Magnetization curves of an Ising model on the triangular lattice, with J₁, J₂, J₃, J₄ and J₅

The infinite triangular lattice consists of the integer points (x, y), with metric R² = x² + xy + y². Each site has a spin σ = ±1, and H = Σ J σᵢσⱼ, counting each pair once, with couplings labelled by symmetry class.

class | R² | example | pairs per site
1 | 1 | (0,0) to (1,0) | 3
2 | 3 | (0,0) to (1,1) | 3
3 | 4 | (0,0) to (2,0) | 3
4 | 7 | (0,0) to (2,1) | 6
5 | 9 | (0,0) to (3,0) | 3

Bound the least energy per site E₀ at each magnetization M from 0 to 1, for (J₁, J₂, J₃, J₄, J₅) = (3, −1, −3, 2, −2), (6, 2, −3, 3, −2), (10, 2, 9, 11, −7) and (12, 4, 2, 2, 1).

With spatial averages M = ⟨σ⟩ and C = ⟨σᵢσⱼ⟩, the energy per site is E = 3J₁C₁ + 3J₂C₂ + 3J₃C₃ + 6J₄C₄ + 3J₅C₅. An inequality that holds in every state of a small cluster can be averaged over all the cluster's symmetry images. That makes it a linear constraint on these moments in any configuration, periodic or not. Below, a, b, c, … are the values on a cluster's sites, in order, and brackets give the classes of their pairs. Coexisting domains of two structures attain the chord between their points (M, E). Kanamori's method proves a chord to be E₀ by writing E minus the chord as a sum of nonnegative terms.

For (3, −1, −3, 2, −2), E = 9C₁ − 3C₂ − 9C₃ + 12C₄ − 6C₅. A search of periodic cells suggests these structures, with moments (M, C₁, C₂, C₃, C₄, C₅):
I: σ = +1 only where x − y ≡ 0 mod 3 (3-site √3×√3 cell); (−1/3, −1/3, 1, −1/3, −1/3, 1); E = −13
II: σ = −1 only where x − y ≡ 0 mod 3 (3-site √3×√3 cell); (1/3, −1/3, 1, −1/3, −1/3, 1); E = −13
III: σ = +1 everywhere; (1, 1, 1, 1, 1, 1); E = 3

On the triangle a (0,0), b (3,0), c (0,2) [ac in class 3; bc in 4; ab in 5], ⟨(b+c−a)²⟩ = 3 − 2C₃ + 2C₄ − 2C₅ ≥ 1, as the sum is odd, so L₁ = 1 − C₃ + C₄ − C₅ ≥ 0.
On the equilateral triangle a (3,0), b (0,1), c (1,3) [all pairs in class 4], (a+b+c)² ≥ 1 gives L₂ = 1 + 3C₄ ≥ 0.
On (0,0), (2,0), (0,1) [ac in 1; bc in 2; ab in 3], (a−b+c)² ≥ 1 gives L₃ = 1 + C₁ − C₂ − C₃ ≥ 0.
On (0,0), (1,0), (0,1) [all pairs in class 1], (a+b+c)² ≥ 1 gives L₄ = 1 + 3C₁ ≥ 0.
Chord I–II is exact, as E + 13 = 6L₁ + 2L₂ + 3L₃ + 2L₄ ≥ 0.
On (0,0), (2,1) [in class 4], L₅ = ⟨(1−a)(1−b)⟩ = 1 − 2M + C₄ ≥ 0.
On (0,0), (1,0) [in class 1], L₆ = ⟨(1−a)(1−b)⟩ = 1 − 2M + C₁ ≥ 0.
Chord II–III is exact, as E − (24M − 21) = 6L₁ + 3L₃ + 6L₅ + 6L₆ ≥ 0.

So in a field, with energy E − hM, M = 1/3 for 0 < h < 24 and M = 1 for h > 24. A linear program at fixed M also bounds E₀, starting from the range that the one-site moment leaves each term alone (Fréchet's inequalities). The table gives its bound at the M of II as larger clusters are admitted, and the gap there, relative to the 40/3 by which II beats a random arrangement with the same M, which has E = 1/3.

M | 1/3 | gap
each term alone (Fréchet) | −25 | 90%
plus L on ≤ 3 sites | −13 | 0

For (6, 2, −3, 3, −2), E = 18C₁ + 6C₂ − 9C₃ + 18C₄ − 6C₅. The candidates are:
IV: σ = −1 only where y ≡ 0 mod 2 (2-site cell); (0, −1/3, −1/3, 1, −1/3, −1/3); E = −21
V: σ = −1 only at (0,0), with periods (2,0), (0,2) (4-site 2×2 cell); (1/2, 0, 0, 1, 0, 0); E = −9
III: M = 1, E = 27

On the parallelogram a (0,−1), b (−1,0), c (2,0), d (1,1) [ab, cd in 1; ac, ad, bd in 4; bc in 5], ⟨(a+b+c+d−1)²⟩ = 5 − 8M + 4C₁ + 6C₄ + 2C₅ ≥ 1, so L₇ = 2 − 4M + 2C₁ + 3C₄ + C₅ ≥ 0.
On the centred triangle a (1,−1), b (−1,0), c (0,0), d (0,1) [ac, bc, cd in 1; ab, ad, bd in 2], ⟨(a+b+c+d−1)²⟩ = 5 − 8M + 6C₁ + 6C₂ ≥ 1, so L₈ = 2 − 4M + 3C₁ + 3C₂ ≥ 0.
On the rhombus a (0,0), b (1,0), c (0,1), d (1,1) [ab, ac, bc, bd, cd in 1; ad in 2], ⟨(a+b+c+d−1)²⟩ = 5 − 8M + 10C₁ + 2C₂ ≥ 1, so L₉ = 2 − 4M + 5C₁ + C₂ ≥ 0.
Chord IV–V is exact, as E − (24M − 21) = 9L₁ + 3L₇ + (3/2)L₈ + (3/2)L₉ ≥ 0.
On (0,0), (1,1) [in class 2], L₁₀ = ⟨(1−a)(1−b)⟩ = 1 − 2M + C₂ ≥ 0.
Chord V–III is exact, as E − (72M − 45) = 6L₁ + 12L₅ + 18L₆ + 6L₁₀ + 3(1 − C₃) ≥ 0.
So M = 0 for 0 < h < 24, M = 1/2 for 24 < h < 72 and M = 1 for h > 72. At M = 0 the linear program's bound, with Fréchet's inequalities always kept, drops from −21 to −29 without L₁ and −113/5 without L₈. No other single L matters there.

For (10, 2, 9, 11, −7), E = 30C₁ + 6C₂ + 27C₃ + 66C₄ − 21C₅. The candidates are:
VI: σ = +1 only at (0,0), (2,0), (1,1), (2,2), with periods (3,0), (0,3) (9-site 3×3 cell); (−1/9, −1/3, 5/9, −1/3, −1/3, 1); E = −176/3
VII: σ = −1 only at (0,0), (2,0), (1,1), (2,2), with periods (3,0), (0,3) (9-site 3×3 cell); (1/9, −1/3, 5/9, −1/3, −1/3, 1); E = −176/3
II: M = 1/3, E = −56
VIII: σ = −1 only at (0,0), (1,1), with periods (3,0), (0,3) (9-site 3×3 cell); (5/9, 1/9, 5/9, 1/9, 1/9, 1); E = −4
IX: σ = −1 only at (0,0), with periods (3,0), (0,3) (9-site 3×3 cell); (7/9, 5/9, 5/9, 5/9, 5/9, 1); E = 152/3
III: M = 1, E = 108

On (0,0), (2,0), (0,2) [all pairs in class 3], (a+b+c)² ≥ 1 gives L₁₁ = 1 + 3C₃ ≥ 0.
On a (2,−1), b (0,0), c (1,0), d (2,0), e (0,1), f (1,1), g (2,1), k (0,2), l (1,2), add these lines, whose means follow the arrows:
  ac + ad + bc + be + cd + ce + cf + df + dg + ef + ek + fg + fk + fl + gl + kl → 16C₁
  ab + af + bf + cg + ck + de + dl + el + gk → 9C₂
  ae + ag + bd + bk + cl + dk + eg → 7C₃
  ak + al + bg + bl → 4C₄
Over 2⁹ states the least sum is −4, so L₁₂ = 4 + 16C₁ + 9C₂ + 7C₃ + 4C₄ ≥ 0.
Chord VI–VII is exact, as E + 176/3 = (190/9)L₂ + (58/9)L₄ + (67/9)L₁₁ + (2/3)L₁₂ + 21(1 − C₅) ≥ 0.
On a (0,0), b (1,0), c (2,0), d (0,1), e (1,1), f (0,2), add:
  −(a + b + c + d + e + f) → −6M
  ab + ad + bc + bd + be + ce + de + df + ef → 9C₁
  ae + bf + cd → 3C₂
  ac + af + cf → 3C₃
Over 2⁶ states the least sum is −3, so L₁₃ = 1 − 2M + 3C₁ + C₂ + C₃ ≥ 0.
Chord VII–II is exact, as E − (12M − 60) = 22L₂ + 4L₄ + 7L₁₁ + 6L₁₃ + 21(1 − C₅) ≥ 0.
On (0,0), (2,0) [in class 3], L₁₄ = ⟨(1−a)(1−b)⟩ = 1 − 2M + C₃ ≥ 0.
On a (2,−1), b (0,0), c (2,0), d (−1,1), e (0,2), f (1,2), add:
  −3(a + b + c + d + e + f) → −18M
  ac + bd + ef → 3C₁
  ab + cf + de → 3C₂
  bc + be + ce → 3C₃
  ad + ae + af + bf + cd + df → 6C₄
Over 2⁶ states the least sum is −7, so L₁₅ = 7 − 18M + 3C₁ + 3C₂ + 3C₃ + 6C₄ ≥ 0.
Chord II–VIII is exact, as E − (234M − 134) = 54L₅ + 24L₆ + 21L₁₄ + 2L₁₅ + 21(1 − C₅) ≥ 0.
On the sites of L₁₂, add:
  −6(a + b + c + d + e + f + g + k + l) → −54M
  ac + ad + bc + be + cd + ce + cf + df + dg + ef + ek + fg + fk + fl + gl + kl → 16C₁
  ab + af + bf + cg + ck + de + dl + el + gk → 9C₂
  ae + ag + bd + bk + cl + dk + eg → 7C₃
  ak + al + bg + bl → 4C₄
Over 2⁹ states the least sum is −22, so L₁₆ = 22 − 54M + 16C₁ + 9C₂ + 7C₃ + 4C₄ ≥ 0.
Chord VIII–IX is exact, as E − (246M − 422/3) = (190/3)L₅ + (58/3)L₆ + (67/3)L₁₄ + (2/3)L₁₆ + 21(1 − C₅) ≥ 0.
Chord IX–III is exact, as E − (258M − 150) = 66L₅ + 30L₆ + 6L₁₀ + 27L₁₄ + 21(1 − C₅) ≥ 0.
So M = 1/9 for 0 < h < 12, M = 1/3 for 12 < h < 234, M = 5/9 for 234 < h < 246, M = 7/9 for 246 < h < 258 and M = 1 for h > 258.

For (12, 4, 2, 2, 1), E = 36C₁ + 12C₂ + 6C₃ + 12C₄ + 3C₅. The candidates are:
IV: M = 0, E = −15
X: σ = −1 only at (0,0), (2,0), (0,1), (2,1), (0,3), with periods (2,2), (−2,4) (12-site 2√3×2√3 cell); (1/6, −2/9, −2/9, 2/3, −2/9, −2/9); E = −10
II: M = 1/3, E = −3
V: M = 1/2, E = 6
XI: σ = −1 only at (0,0), (2,0), with periods (2,2), (−2,4) (12-site 2√3×2√3 cell); (2/3, 1/3, 1/3, 2/3, 1/3, 1/3); E = 25
XII: σ = −1 only at (0,0), with periods (2,2), (−2,4) (12-site 2√3×2√3 cell); (5/6, 2/3, 2/3, 2/3, 2/3, 2/3); E = 46
III: M = 1, E = 69

On a (1,0), b (2,0), c (−1,1), d (0,3) [ab in 1; ac in 2; ad, bc, bd, cd in 4], ⟨(a+b+c+d−1)²⟩ = 5 − 8M + 2C₁ + 2C₂ + 8C₄ ≥ 1, so L₁₇ = 2 − 4M + C₁ + C₂ + 4C₄ ≥ 0.
On a (0,−1), b (−1,0), c (0,0), d (1,0), e (2,0), f (−1,1), g (0,1), k (1,1), add:
  −(a + b + c + d + e + f + g + k) → −8M
  ab + ac + bc + bf + cd + cf + cg + de + dg + dk + ek + fg + gk → 13C₁
  ad + af + bg + ck + df + eg → 6C₂
  ag + bd + ce + fk → 4C₃
  ae + ak + bk + ef → 4C₄
  be → C₅
Over 2⁸ states the least sum is −4, so L₁₈ = 4 − 8M + 13C₁ + 6C₂ + 4C₃ + 4C₄ + C₅ ≥ 0.
Chord IV–X is exact, as E − (30M − 15) = (3/2)L₇ + (21/8)L₉ + (3/8)L₁₇ + (3/2)L₁₈ ≥ 0.
On a (0,−1), b (1,−1), c (2,−1), d (−1,0), e (0,0), f (1,0), g (2,0), k (−1,1), l (0,1), m (1,1), o (−1,2), p (0,2), add:
  −3(a + b + c + d + e + f + g + k + l + m + o + p) → −36M
  ab + ad + ae + bc + be + bf + cf + cg + de + dk + ef + ek + el + fg + fl + fm + gm + kl + ko + lm + lo + lp + mp + op → 24C₁
  af + ak + bd + bg + bl + ce + cm + dl + em + eo + fk + fp + gl + kp + mo → 15C₂
  ac + al + bk + bm + cl + df + do + eg + ep + fo + gp + km → 12C₃
  ag + am + ao + bo + bp + cd + ck + cp + dm + dp + gk + go → 12C₄
  ap + co + dg → 3C₅
Over 2¹² states the least sum is −10, so L₁₉ = 10 − 36M + 24C₁ + 15C₂ + 12C₃ + 12C₄ + 3C₅ ≥ 0.
Chord X–II is exact, as E − (42M − 17) = (3/2)L₇ + (33/8)L₉ + (3/8)L₁₇ + (1/2)L₁₉ ≥ 0.
On the sites of L₁₈, add:
  −3(a + b + c + d + e + f + g + k) → −24M
  ab + ac + bc + bf + cd + cf + cg + de + dg + dk + ek + fg + gk → 13C₁
  ad + af + bg + ck + df + eg → 6C₂
  ag + bd + ce + fk → 4C₃
  ae + ak + bk + ef → 4C₄
  be → C₅
Over 2⁸ states the least sum is −8, so L₂₀ = 8 − 24M + 13C₁ + 6C₂ + 4C₃ + 4C₄ + C₅ ≥ 0.
Chord II–V is exact, as E − (54M − 21) = (3/2)L₇ + (21/8)L₉ + (3/8)L₁₇ + (3/2)L₂₀ ≥ 0.
On (0,0), (3,0) [in class 5], L₂₁ = ⟨(1−a)(1−b)⟩ = 1 − 2M + C₅ ≥ 0.
On the sites of L₁₈, add:
  −5(a + b + c + d + e + f + g + k) → −40M
  ab + ac + bc + bf + cd + cf + cg + de + dg + dk + ek + fg + gk → 13C₁
  ad + af + bg + ck + df + eg → 6C₂
  ag + bd + ce + fk → 4C₃
  ae + ak + bk + ef → 4C₄
  be → C₅
Over 2⁸ states the least sum is −16, so L₂₂ = 16 − 40M + 13C₁ + 6C₂ + 4C₃ + 4C₄ + C₅ ≥ 0.
Chord V–XI is exact, as E − (114M − 51) = 6L₅ + (33/2)L₆ + 3L₁₀ + (3/2)L₂₁ + (3/2)L₂₂ ≥ 0.
On the sites of L₁₉, add:
  −9(a + b + c + d + e + f + g + k + l + m + o + p) → −108M
  ab + ad + ae + bc + be + bf + cf + cg + de + dk + ef + ek + el + fg + fl + fm + gm + kl + ko + lm + lo + lp + mp + op → 24C₁
  af + ak + bd + bg + bl + ce + cm + dl + em + eo + fk + fp + gl + kp + mo → 15C₂
  ac + al + bk + bm + cl + df + do + eg + ep + fo + gp + km → 12C₃
  ag + am + ao + bo + bp + cd + ck + cp + dm + dp + gk + go → 12C₄
  ap + co + dg → 3C₅
Over 2¹² states the least sum is −46, so L₂₃ = 46 − 108M + 24C₁ + 15C₂ + 12C₃ + 12C₄ + 3C₅ ≥ 0.
Chord XI–XII is exact, as E − (126M − 59) = 6L₅ + 24L₆ + (9/2)L₁₀ + (3/2)L₂₁ + (1/2)L₂₃ ≥ 0.
Chord XII–III is exact, as E − (138M − 69) = 12L₅ + 36L₆ + 12L₁₀ + 6L₁₄ + 3L₂₁ ≥ 0.
So M = 0 for 0 < h < 30, M = 1/6 for 30 < h < 42, M = 1/3 for 42 < h < 54, M = 1/2 for 54 < h < 114, M = 2/3 for 114 < h < 126, M = 5/6 for 126 < h < 138 and M = 1 for h > 138. At M = 0 the linear program's bound drops from −15 to −291/19 without L₇ and −341/21 without L₁₈. No other single L matters there.

The searches whose results were kept took 2 s.